Josephson-coupled rotors on a tree of five sites

Each site has an angle θᵢ of period 2π, with Lᵢ = −i∂/∂θᵢ and θᵢⱼ = θᵢ − θⱼ. Enclose the lowest eigenvalue E₀ of
  (a) H = L₁² + 3L₂² + L₃² + 3L₄² + L₅² − 40 cos θ₁₂ − 40 cos θ₂₃ − 16 cos θ₂₄ − 60 cos θ₄₅
  (b) H = L₁² + L₂² + L₃² + L₄² + 3L₅² − 16 cos θ₁₂ − 16 cos θ₂₃ − 16 cos θ₂₄ − 40 cos θ₄₅
  (c) H = 3L₁² + L₂² + 3L₃² + 3L₄² + L₅² − 16 cos θ₁₂ − 16 cos θ₂₃ − 6 cos θ₂₄ − 60 cos θ₄₅
  (d) H = 2L₁² + L₂² + 2L₃² + L₄² + 2L₅² − 60 cos θ₁₂ − 60 cos θ₂₃ − 60 cos θ₂₄ − 40 cos θ₄₅

Bounds are rounded outwards (lower ones down, upper ones up). Percentages come from the rounded numbers as printed.

(a) For positive ψ, the least value of Hψ/ψ is a lower bound (Barta). Take ln ψ = (3/2) cos θ₁₂ + (3/2) cos θ₂₃ + (1/2) cos θ₂₄ + (5/2) cos θ₄₅. With aᵢⱼ for its coefficients and sᵢ = Σⱼ aᵢⱼ, Lᵢ²ψ/ψ = Σⱼ aᵢⱼ cos θᵢⱼ − (Σⱼ aᵢⱼ sin θᵢⱼ)², and by Cauchy–Schwarz the square is at most sᵢΣⱼ aᵢⱼ sin²θᵢⱼ. The sites have s = 3/2, 7/2, 3/2, 3, 5/2. For H = Σ CᵢLᵢ² − Σ Jᵢⱼ cos θᵢⱼ, a bond with cosine c then contributes at least −aᵢⱼ(Cᵢsᵢ + Cⱼsⱼ)(1 − c²) − [Jᵢⱼ − aᵢⱼ(Cᵢ + Cⱼ)]c:
  1–2, 2–3: −18(1 − c²) − 34c ≥ −613/18, at c = 17/18
  2–4: −(39/4)(1 − c²) − 13c ≥ −169/12, at c = 2/3
  4–5: −(115/4)(1 − c²) − 50c ≥ −4645/92, at c = 20/23
Adding the minima, E₀ ≥ −132.6836.

For an upper bound, take cos⁸(θ₁₂/2) cos⁸(θ₂₃/2) cos⁴(θ₂₄/2) cos¹⁰(θ₄₅/2). These bonds form a tree, so their angles are independent. A power n has ⟨cos θ⟩ = n/(n + 1), and adds n²/(8n − 4) to ⟨L²⟩ at each end. So ⟨H⟩ = 4·(16/15) + 4·(16/15) + 6·(4/7) + 4·(25/19) − 40·(8/9) − 40·(8/9) − 16·(4/5) − 60·(10/11) ≤ −121.2315.

Hence −132.6836 ≤ E₀ ≤ −121.2315, a gap of 33% of the trial energy's height above the classical minimum (156 − 121.2315 = 34.7685).

(b) Take ln ψ = (3/2) cos θ₁₂ + (3/2) cos θ₂₃ + cos θ₂₄ + 2 cos θ₄₅. The sites have s = 3/2, 4, 3/2, 3, 2. The bonds give
  1–2, 2–3: −(33/4)(1 − c²) − 13c ≥ −1765/132, at c = 26/33
  2–4: −7(1 − c²) − 14c ≥ −14, at c = 1
  4–5: −18(1 − c²) − 32c ≥ −290/9, at c = 8/9
Adding the minima, E₀ ≥ −72.9647.

For an upper bound, take cos⁸(θ₁₂/2) cos⁸(θ₂₃/2) cos⁸(θ₂₄/2) cos⁸(θ₄₅/2). So ⟨H⟩ = 2·(16/15) + 2·(16/15) + 2·(16/15) + 4·(16/15) − 16·(8/9) − 16·(8/9) − 16·(8/9) − 40·(8/9) = −608/9 ≤ −67.5555.

Hence −72.9647 ≤ E₀ ≤ −67.5555, a gap of 26% of the trial energy's height above the classical minimum (88 − 67.5555 = 20.4445).

(c) Take ln ψ = cos θ₁₂ + cos θ₂₃ + (1/2) cos θ₂₄ + (5/2) cos θ₄₅. The sites have s = 1, 5/2, 1, 3, 5/2. The bonds give
  1–2, 2–3: −(11/2)(1 − c²) − 12c ≥ −12, at c = 1
  2–4: −(23/4)(1 − c²) − 4c ≥ −593/92, at c = 8/23
  4–5: −(115/4)(1 − c²) − 50c ≥ −4645/92, at c = 20/23
Adding the minima, E₀ ≥ −3723/46 ≥ −80.9348.

For an upper bound, take cos⁴(θ₁₂/2) cos⁴(θ₂₃/2) cos²(θ₂₄/2) cos¹⁰(θ₄₅/2). So ⟨H⟩ = 4·(4/7) + 4·(4/7) + 4·(1/3) + 4·(25/19) − 16·(4/5) − 16·(4/5) − 6·(2/3) − 60·(10/11) ≤ −72.9775.

Hence −80.9348 ≤ E₀ ≤ −72.9775, a gap of 32% of the trial energy's height above the classical minimum (98 − 72.9775 = 25.0225).

(d) Take ln ψ = (5/2) cos θ₁₂ + (5/2) cos θ₂₃ + (5/2) cos θ₂₄ + 2 cos θ₄₅. The sites have s = 5/2, 15/2, 5/2, 9/2, 2. The bonds give
  1–2, 2–3: −(125/4)(1 − c²) − (105/2)c ≥ −533/10, at c = 21/25
  2–4: −30(1 − c²) − 55c ≥ −1325/24, at c = 11/12
  4–5: −17(1 − c²) − 34c ≥ −34, at c = 1
Adding the minima, E₀ ≥ −195.8084.

For an upper bound, take cos¹²(θ₁₂/2) cos¹²(θ₂₃/2) cos¹⁴(θ₂₄/2) cos¹⁰(θ₄₅/2). So ⟨H⟩ = 3·(36/23) + 3·(36/23) + 2·(49/27) + 3·(25/19) − 60·(12/13) − 60·(12/13) − 60·(14/15) − 40·(10/11) ≤ −186.1645.

Hence −195.8084 ≤ E₀ ≤ −186.1645, a gap of 29% of the trial energy's height above the classical minimum (220 − 186.1645 = 33.8355).